Bounding H² instead of H: eight Pauli strings on three qubits

Each site has a spin ½ with Pauli matrices X, Y, Z, and a string is a product of these. Enclose the lowest eigenvalue E₀ of
  (a) H = −X₁ + 2Z₁X₂ − 2X₁Z₂ − Z₁Z₃ + 4Z₁X₂X₃ − 3Z₁Y₂X₃ + 2Z₁Z₂Z₃ + 3Y₁X₂Y₃
  (b) H = −X₁ + Z₁X₂ + 2X₁Z₂ − 2Z₁Z₃ + Z₁X₂X₃ + 2Z₁Y₂X₃ − 2Z₁Z₂Z₃ − 2Y₁X₂Y₃
  (c) H = 3X₁ − 3Z₁X₂ − 2X₁Z₂ + 3Z₁Z₃ + 2Z₁X₂X₃ − 3Z₁Y₂X₃ − 2Z₁Z₂Z₃ − 3Y₁X₂Y₃

Bounds are rounded outwards (lower ones down, upper ones up). Percentages come from the rounded numbers as printed.

(a) A sum Σ aP of mutually anticommuting strings squares to Σ a², so it is at least −√(Σ a²). Splitting the terms into such groups,
  −X₁ + 4Z₁X₂X₃ − 3Z₁Y₂X₃ − Z₁Z₃ ≥ −√(1 + 16 + 9 + 1) = −3√3
  2Z₁X₂ + 2Z₁Z₂Z₃ + 3Y₁X₂Y₃ ≥ −√(4 + 4 + 9) = −√17
  −2X₁Z₂ ≥ −2
and E₀ ≥ −2 − 3√3 − √17 ≥ −11.3193.

In H², only commuting pairs leave cross terms:
  2(−X₁)(−2X₁Z₂) = 4Z₂
  2(2Z₁X₂)(−2X₁Z₂) = −8Y₁Y₂
  2(2Z₁X₂)(−Z₁Z₃) = −4X₂Z₃
  2(2Z₁X₂)(4Z₁X₂X₃) = 16X₃
  2(−2X₁Z₂)(4Z₁X₂X₃) = −16Y₁Y₂X₃
  2(−2X₁Z₂)(−3Z₁Y₂X₃) = −12Y₁X₂X₃
  2(−2X₁Z₂)(3Y₁X₂Y₃) = 12Z₁Y₂Y₃
  2(−Z₁Z₃)(2Z₁Z₂Z₃) = −4Z₂
  2(−Z₁Z₃)(3Y₁X₂Y₃) = 6X₁X₂X₃
  2(4Z₁X₂X₃)(2Z₁Z₂Z₃) = −16Y₂Y₃
  2(4Z₁X₂X₃)(3Y₁X₂Y₃) = 24X₁Z₃
  2(−3Z₁Y₂X₃)(2Z₁Z₂Z₃) = −12X₂Y₃
So H² = 48 − 12Y₁X₂X₃ − 16Y₁Y₂X₃ − 8Y₁Y₂ − 4X₂Z₃ + 16X₃ + 12Z₁Y₂Y₃ − 12X₂Y₃ − 16Y₂Y₃ + 6X₁X₂X₃ + 24X₁Z₃.

Grouping again,
  −8Y₁Y₂ + 12Z₁Y₂Y₃ ≤ √(64 + 144) = 4√13
  16X₃ + 24X₁Z₃ − 12X₂Y₃ − 16Y₂Y₃ ≤ √(256 + 576 + 144 + 256) = 4√77
  6X₁X₂X₃ − 4X₂Z₃ ≤ √(36 + 16) = 2√13
  −12Y₁X₂X₃ − 16Y₁Y₂X₃ ≤ √(144 + 256) = 20
Thus H² ≤ 68 + 6√13 + 4√77 and E₀ ≥ −11.1685.

For an upper bound, take the state (unnormalized, with Z = 1 on ↑):
  (5 + 2i)|↑↑↑⟩ + (2 + i)|↑↑↓⟩ − 2|↑↓↑⟩ − 4|↑↓↓⟩ + (6 + 3i)|↓↑↑⟩ + (2 + i)|↓↑↓⟩ + |↓↓↑⟩ + 7|↓↓↓⟩ on sites 1, 2 and 3, with ⟨X₁⟩ = 1/7, ⟨X₁Z₂⟩ = 71/77, ⟨Z₁X₂⟩ = −38/77, ⟨Z₁Z₃⟩ = 10/77, ⟨Y₁X₂Y₃⟩ = −53/77, ⟨Z₁X₂X₃⟩ = −68/77, ⟨Z₁Y₂X₃⟩ = 32/77, ⟨Z₁Z₂Z₃⟩ = −26/77
This gives ⟨H⟩ = −1/7 + 2·(−38/77) − 2·(71/77) − 10/77 + 4·(−68/77) − 3·(32/77) + 2·(−26/77) + 3·(−53/77) = −818/77 ≤ −10.6233.

Hence −11.1685 ≤ E₀ ≤ −10.6233, a gap of 5.1% of the trial energy's depth below the spectrum's mean (at 0). Numerically (uncertified) E₀ ≈ −10.6770, so the lower bound has 90% of the slack.

(b) Grouping the terms,
  −X₁ + Z₁X₂ − 2Z₁Z₂Z₃ − 2Y₁X₂Y₃ ≥ −√(1 + 1 + 4 + 4) = −√10
  Z₁X₂X₃ + 2Z₁Y₂X₃ − 2Z₁Z₃ ≥ −√(1 + 4 + 4) = −3
  2X₁Z₂ ≥ −2
and E₀ ≥ −5 − √10 ≥ −8.1623.

The cross terms are
  2(−X₁)(2X₁Z₂) = −4Z₂
  2(Z₁X₂)(2X₁Z₂) = 4Y₁Y₂
  2(Z₁X₂)(−2Z₁Z₃) = −4X₂Z₃
  2(Z₁X₂)(Z₁X₂X₃) = 2X₃
  2(2X₁Z₂)(Z₁X₂X₃) = 4Y₁Y₂X₃
  2(2X₁Z₂)(2Z₁Y₂X₃) = −8Y₁X₂X₃
  2(2X₁Z₂)(−2Y₁X₂Y₃) = 8Z₁Y₂Y₃
  2(−2Z₁Z₃)(−2Z₁Z₂Z₃) = 8Z₂
  2(−2Z₁Z₃)(−2Y₁X₂Y₃) = −8X₁X₂X₃
  2(Z₁X₂X₃)(−2Z₁Z₂Z₃) = 4Y₂Y₃
  2(Z₁X₂X₃)(−2Y₁X₂Y₃) = −4X₁Z₃
  2(2Z₁Y₂X₃)(−2Z₁Z₂Z₃) = −8X₂Y₃
So H² = 23 + 4Z₂ − 8Y₁X₂X₃ + 4Y₁Y₂X₃ + 4Y₁Y₂ − 4X₂Z₃ + 2X₃ + 8Z₁Y₂Y₃ − 8X₂Y₃ + 4Y₂Y₃ − 8X₁X₂X₃ − 4X₁Z₃.

Grouping again,
  4Z₂ − 8X₁X₂X₃ − 8Y₁X₂X₃ − 8X₂Y₃ + 8Z₁Y₂Y₃ ≤ √(16 + 64 + 64 + 64 + 64) = 4√17
  4Y₁Y₂ − 4X₂Z₃ ≤ √(16 + 16) = 4√2
  2X₃ − 4X₁Z₃ + 4Y₂Y₃ ≤ √(4 + 16 + 16) = 6
  4Y₁Y₂X₃ ≤ 4
Thus H² ≤ 33 + 4√2 + 4√17 and E₀ ≥ −7.4263.

For an upper bound, take the state:
  7|↑↑↑⟩ − |↑↓↑⟩ + (−3 − 3i)|↑↓↓⟩ − 2|↓↑↑⟩ − 2|↓↑↓⟩ + (−1 − i)|↓↓↑⟩ + (−4 − 2i)|↓↓↓⟩ on sites 1, 2 and 3, with ⟨X₁⟩ = 5/49, ⟨X₁Z₂⟩ = −33/49, ⟨Z₁X₂⟩ = −17/49, ⟨Z₁Z₃⟩ = 25/49, ⟨Y₁X₂Y₃⟩ = 32/49, ⟨Z₁X₂X₃⟩ = −31/49, ⟨Z₁Y₂X₃⟩ = −27/49, ⟨Z₁Z₂Z₃⟩ = 24/49
This gives ⟨H⟩ = −5/49 − 17/49 + 2·(−33/49) − 2·(25/49) − 31/49 + 2·(−27/49) − 2·(24/49) − 2·(32/49) = −335/49 ≤ −6.8367.

Hence −7.4263 ≤ E₀ ≤ −6.8367, a gap of 8.6% of the trial energy's depth below the spectrum's mean (at 0). Numerically E₀ ≈ −6.8957, so the lower bound has 90% of the slack.

(c) Grouping the terms,
  3X₁ − 3Z₁X₂ − 2Z₁Z₂Z₃ − 3Y₁X₂Y₃ ≥ −√(9 + 9 + 4 + 9) = −√31
  2Z₁X₂X₃ − 3Z₁Y₂X₃ + 3Z₁Z₃ ≥ −√(4 + 9 + 9) = −√22
  −2X₁Z₂ ≥ −2
and E₀ ≥ −2 − √22 − √31 ≥ −12.2582.

The cross terms are
  2(3X₁)(−2X₁Z₂) = −12Z₂
  2(−3Z₁X₂)(−2X₁Z₂) = 12Y₁Y₂
  2(−3Z₁X₂)(3Z₁Z₃) = −18X₂Z₃
  2(−3Z₁X₂)(2Z₁X₂X₃) = −12X₃
  2(−2X₁Z₂)(2Z₁X₂X₃) = −8Y₁Y₂X₃
  2(−2X₁Z₂)(−3Z₁Y₂X₃) = −12Y₁X₂X₃
  2(−2X₁Z₂)(−3Y₁X₂Y₃) = −12Z₁Y₂Y₃
  2(3Z₁Z₃)(−2Z₁Z₂Z₃) = −12Z₂
  2(3Z₁Z₃)(−3Y₁X₂Y₃) = 18X₁X₂X₃
  2(2Z₁X₂X₃)(−2Z₁Z₂Z₃) = 8Y₂Y₃
  2(2Z₁X₂X₃)(−3Y₁X₂Y₃) = −12X₁Z₃
  2(−3Z₁Y₂X₃)(−2Z₁Z₂Z₃) = 12X₂Y₃
So H² = 57 − 24Z₂ − 12Y₁X₂X₃ − 8Y₁Y₂X₃ + 12Y₁Y₂ − 18X₂Z₃ − 12X₃ − 12Z₁Y₂Y₃ + 12X₂Y₃ + 8Y₂Y₃ + 18X₁X₂X₃ − 12X₁Z₃.

Grouping again,
  −24Z₂ + 18X₁X₂X₃ − 12Y₁X₂X₃ − 18X₂Z₃ + 12X₂Y₃ ≤ √(576 + 324 + 144 + 324 + 144) = 6√42
  12Y₁Y₂ − 12Z₁Y₂Y₃ ≤ √(144 + 144) = 12√2
  −12X₃ − 12X₁Z₃ + 8Y₂Y₃ ≤ √(144 + 144 + 64) = 4√22
  −8Y₁Y₂X₃ ≤ 8
Thus H² ≤ 65 + 12√2 + 4√22 + 6√42 and E₀ ≥ −11.816.

For an upper bound, take the state:
  (1 + i)|↑↑↑⟩ + (−4 − i)|↑↑↓⟩ + 3|↑↓↑⟩ − 3|↑↓↓⟩ + |↓↑↑⟩ + (−2 − 2i)|↓↑↓⟩ − 7|↓↓↑⟩ + |↓↓↓⟩ on sites 1, 2 and 3, with ⟨X₁⟩ = −13/48, ⟨X₁Z₂⟩ = 35/48, ⟨Z₁X₂⟩ = 1/2, ⟨Z₁Z₃⟩ = −7/12, ⟨Y₁X₂Y₃⟩ = 5/8, ⟨Z₁X₂X₃⟩ = −5/8, ⟨Z₁Y₂X₃⟩ = ⟨Z₁Z₂Z₃⟩ = 5/12
This gives ⟨H⟩ = 3·(−13/48) − 3·(1/2) − 2·(35/48) + 3·(−7/12) + 2·(−5/8) − 3·(5/12) − 2·(5/12) − 3·(5/8) = −515/48 ≤ −10.7291.

Hence −11.816 ≤ E₀ ≤ −10.7291, a gap of 10% of the trial energy's depth below the spectrum's mean (at 0). Numerically E₀ ≈ −10.8507, so the lower bound has 89% of the slack.